Nine neutrons in the 0k17/2 shell with a Gaussian force: bounds on the lowest I = 35/2 level

Nine neutrons occupy one j = 17/2 orbit, a finite basis of 18 states. In MeV,
H = −2 n₀ − 1.86 n₂ − 1.6 n₄ − 1.32 n₆ − 1.1 n₈ − 0.95 n₁₀ − 0.89 n₁₂ − 0.94 n₁₄ − 1.24 n₁₆,
where n_J counts the pairs of angular momentum J = 0, 2, …, 16. The pair energies come, scaled and rounded, from an attraction ∝ exp(−r²/μ²) that is the same in all partial waves, with μ = 2 in units of the oscillator length. Bound E, the lowest of the 69 levels with total spin I = 35/2.

Bounds are rounded outwards (lower ones down, upper ones up), and the certificate's collected terms down. Gaps and percentages come from the printed numbers.

⟨H⟩ depends only on the mean n_J ≥ 0, so minimizing it under any conditions that every state obeys bounds E from below. There are 9·8/2 = 36 pairs, so E ≥ 36·(−2) = −72. Written as a sum over pairs, I² fixes X = 6 n₂ + 20 n₄ + 42 n₆ + 72 n₈ + 110 n₁₀ + 156 n₁₂ + 210 n₁₄ + 272 n₁₆ at I(I + 1) + 9·7·j(j + 1) = 1295/4 + 20349/4 = 5411. These sum rules give −56.89, at n₀ ≈ 16.11 and n₁₆ ≈ 19.89.

The square of the rank-k multipole operator (k = 2, …, 17) can't be negative. Recoupled into pairs, it is G_k = 9 + 2 Σ R_k(J) n_J ≥ 0, with R_k(J) = −18{17/2 17/2 J; 17/2 17/2 k} (a 6j symbol). With v particles unpaired (the seniority), the quasi-spin Casimir gives n₀ = (9 − v)(11 − v)/36. The levels divide into 1 with v = 3, 12 with v = 5, 33 with v = 7 and 23 with v = 9, so n₀ ≤ 4/3.

Of these 17 inequalities the minimum violates nine. Each step imposes the violated one that raises the bound most. Only the closest runners-up are named, and bounds come from the unrounded minima.
1. G₃ = 9 − (9044 n₀ + 7091 n₂ + 3241 n₄ − 994 n₆ − 3766 n₈ − 3595 n₁₀ − 329 n₁₂ + 3640 n₁₄ + 1904 n₁₆)/4522 is −31.6 there. Imposing G₃ ≥ 0 gives E ≥ −47.89, at n₀ ≈ 2.59, n₆ ≈ 15.99 and n₁₆ ≈ 17.42. In its place, G₁₇ (which was −23) would give −49.50, G₅ (which was −42) would give −50.60 and G₇ (which was −32) would give −54.01.
2. G₄ = 9 + (14212 n₀ + 9229 n₂ + 763 n₄ − 5474 n₆ − 5126 n₈ + 935 n₁₀ + 5489 n₁₂ + 440 n₁₄ − 6256 n₁₆)/7106 is −13.5 there. Imposing G₄ ≥ 0 gives E ≥ −47.53, at n₀ ≈ 6.60, n₈ ≈ 11.44, n₁₀ ≈ 1.84 and n₁₆ ≈ 16.12. In its place, G₉ (which was −8.4) would give −47.85, G₇ (which was −6.6) would give −47.85 and G₆ (which was −5.5) would give −47.86.
3. G₅ ≈ 9 − 2 n₀ − 0.983 n₂ + 0.4206 n₄ + 0.8345 n₆ + 0.0042 n₈ − 0.7209 n₁₀ − 0.0181 n₁₂ + 0.707 n₁₄ − 0.9303 n₁₆ is −20.5 there. Imposing G₅ ≥ 0 gives E ≥ −45.42, at n₄ ≈ 9.69, n₆ ≈ 3.15, n₁₀ ≈ 3.49, n₁₂ ≈ 5.60 and n₁₆ ≈ 14.08. In its place, G₁₇ (which was −4.6) would give −46.61.
4. G₆ ≈ 9 + 2 n₀ + 0.6347 n₂ − 0.7703 n₄ − 0.4437 n₆ + 0.6201 n₈ + 0.2212 n₁₀ − 0.6705 n₁₂ + 0.518 n₁₄ − 0.7248 n₁₆ is −13.0 there. Imposing G₆ ≥ 0 gives E ≥ −44.85, at n₀ ≈ 3.22, n₆ ≈ 9.75, n₈ ≈ 2.14, n₁₂ ≈ 6.17, n₁₄ ≈ 1.90 and n₁₆ ≈ 12.82. In its place, G₁₆ (which was −2.0) would give −45.38.
5. G₇ ≈ 9 − 2 n₀ − 0.2706 n₂ + 0.8762 n₄ − 0.1587 n₆ − 0.5775 n₈ + 0.556 n₁₀ − 0.1241 n₁₂ − 0.1484 n₁₄ − 0.4522 n₁₆ is −7.07 there. Imposing G₇ ≥ 0 gives E ≥ −44.70, at n₀ ≈ 1.71, n₄ ≈ 5.73, n₆ ≈ 2.05, n₈ ≈ 6.24, n₁₂ ≈ 5.01, n₁₄ ≈ 2.78 and n₁₆ ≈ 12.48. In its place, G₁₅ (which was −5.0) would give −44.79.
6. G₁₁ ≈ 9 − 2 n₀ + 0.9118 n₂ − 0.565 n₄ + 0.3878 n₆ − 0.3473 n₈ + 0.4639 n₁₀ − 0.6766 n₁₂ − 0.2446 n₁₄ − 0.0104 n₁₆ is −3.2 there. Imposing G₁₁ ≥ 0 gives E ≥ −44.70, at n₀ ≈ 1.08, n₂ ≈ 1.26, n₄ ≈ 4.70, n₆ ≈ 2.58, n₈ ≈ 6.09, n₁₂ ≈ 5.03, n₁₄ ≈ 2.77 and n₁₆ ≈ 12.48. In its place, n₀ ≤ 4/3 would give −44.70.
Now all 17 hold. For a certificate, subtract the conditions with rounded multipliers, collect terms, and give all 36 pairs the lowest coefficient:
H ≥ H − 0.3346 G₃ − 0.2081 G₄ − 0.1913 G₅ − 0.07814 G₆ − 0.02023 G₇ − 0.0002652 G₁₁ − 0.002969 (X − 5411)
≥ 8.5715 − 1.4797 n₀ − 1.4798 n₂ − 1.4798 n₄ − 1.4798 n₆ − 1.4798 n₈ − 1.4608 n₁₀ − 1.4798 n₁₂ − 1.4797 n₁₄ − 1.4798 n₁₆
≥ 8.5715 − 36·1.4798 ≥ −44.71. The unrounded certificate, which isn't printed, proves the stronger −44.70.
Leaving out one group at a time, the linear program falls to −54.55 without the odd-rank G_k and to −47.84 without the even-rank G_k, and can spare seniority.

Trial states in this sector bound E from above. The one of seniority 3, with n_J ≈ 1.33, 0.94, 2.09, 2.70, 3.76, 5.05, 5.55, 6.54, 8.03, gives E ≤ −41.30. The best I = 35/2 vector in 545 determinants (50 ms), with n_J ≈ 0.42, 1.58, 3.05, 3.67, 3.62, 3.94, 4.36, 5.90, 9.46, gives E ≤ −42.38. (A state of greatest G₂ does as well, to two decimals.) The best vector's excess of 2.33 MeV over −44.71 comes from the certificate's terms (multiplier times value in the unrounded state), led by 0.3346·2.02 for G₃ (29%), 0.1913·3.41 for G₅ (28%), 0.2081·2.71 for G₄ (24%), 0.07814·3.26 for G₆ (11%) and 0.02023·4.22 for G₇ (4%).

For O of the form a†a†a† (T1) or a†a†a (T2), the three-body terms of O†O + OO† ≥ 0 cancel, which leaves 46 matrix conditions on the n_J, of size ≤ 9. Step 6 violates 28, above all T2 at rank 11/2. That one implies 12 n₀ + 15 n₂ + 12 n₄ + 9 n₆ + 18 n₈ + 18 n₁₀ + 4 n₁₂ + 80 n₁₄ − 68 n₁₆ ≥ 0, where step 6 has −386, and this cut alone gives −44.09. With all 46, a minimum (uncertified) has n_J ≈ 1.27, 0.68, 3.84, 3.21, 3.81, 3.57, 3.91, 5.78, 9.94.
conditions | E ≥ | gap | time
sum rules | −56.89 | 756% | <1 ms
linear program | −44.70 | 121% | 2 ms
+ T1 | −43.69 | 68% | 20 ms
+ T2 | −42.99 | 32% | 50 ms
Gaps to the upper bound are shares of the 1.92 MeV of binding below −40.46, the mean energy of all states. So −42.99 ≤ E ≤ −42.38 MeV, with the lower bound from the T2 row, whose own certificate isn't printed.

Adding ⟨H⟩ ≤ −42.38 and extremizing each n_J encloses its mean in the true lowest state.
J | linear program | + T1, T2
0 | 0.00 to 1.34 | 0.00 to 1.34
2 | 0.00 to 5.03 | 0.48 to 3.45
4 | 0.00 to 7.84 | 1.06 to 5.13
6 | 0.00 to 9.73 | 1.68 to 5.92
8 | 0.00 to 10.14 | 2.18 to 6.63
10 | 0.00 to 9.88 | 2.26 to 5.94
12 | 0.00 to 11.58 | 3.20 to 6.01
14 | 1.46 to 10.52 | 5.13 to 7.19
16 | 8.08 to 12.49 | 8.78 to 10.01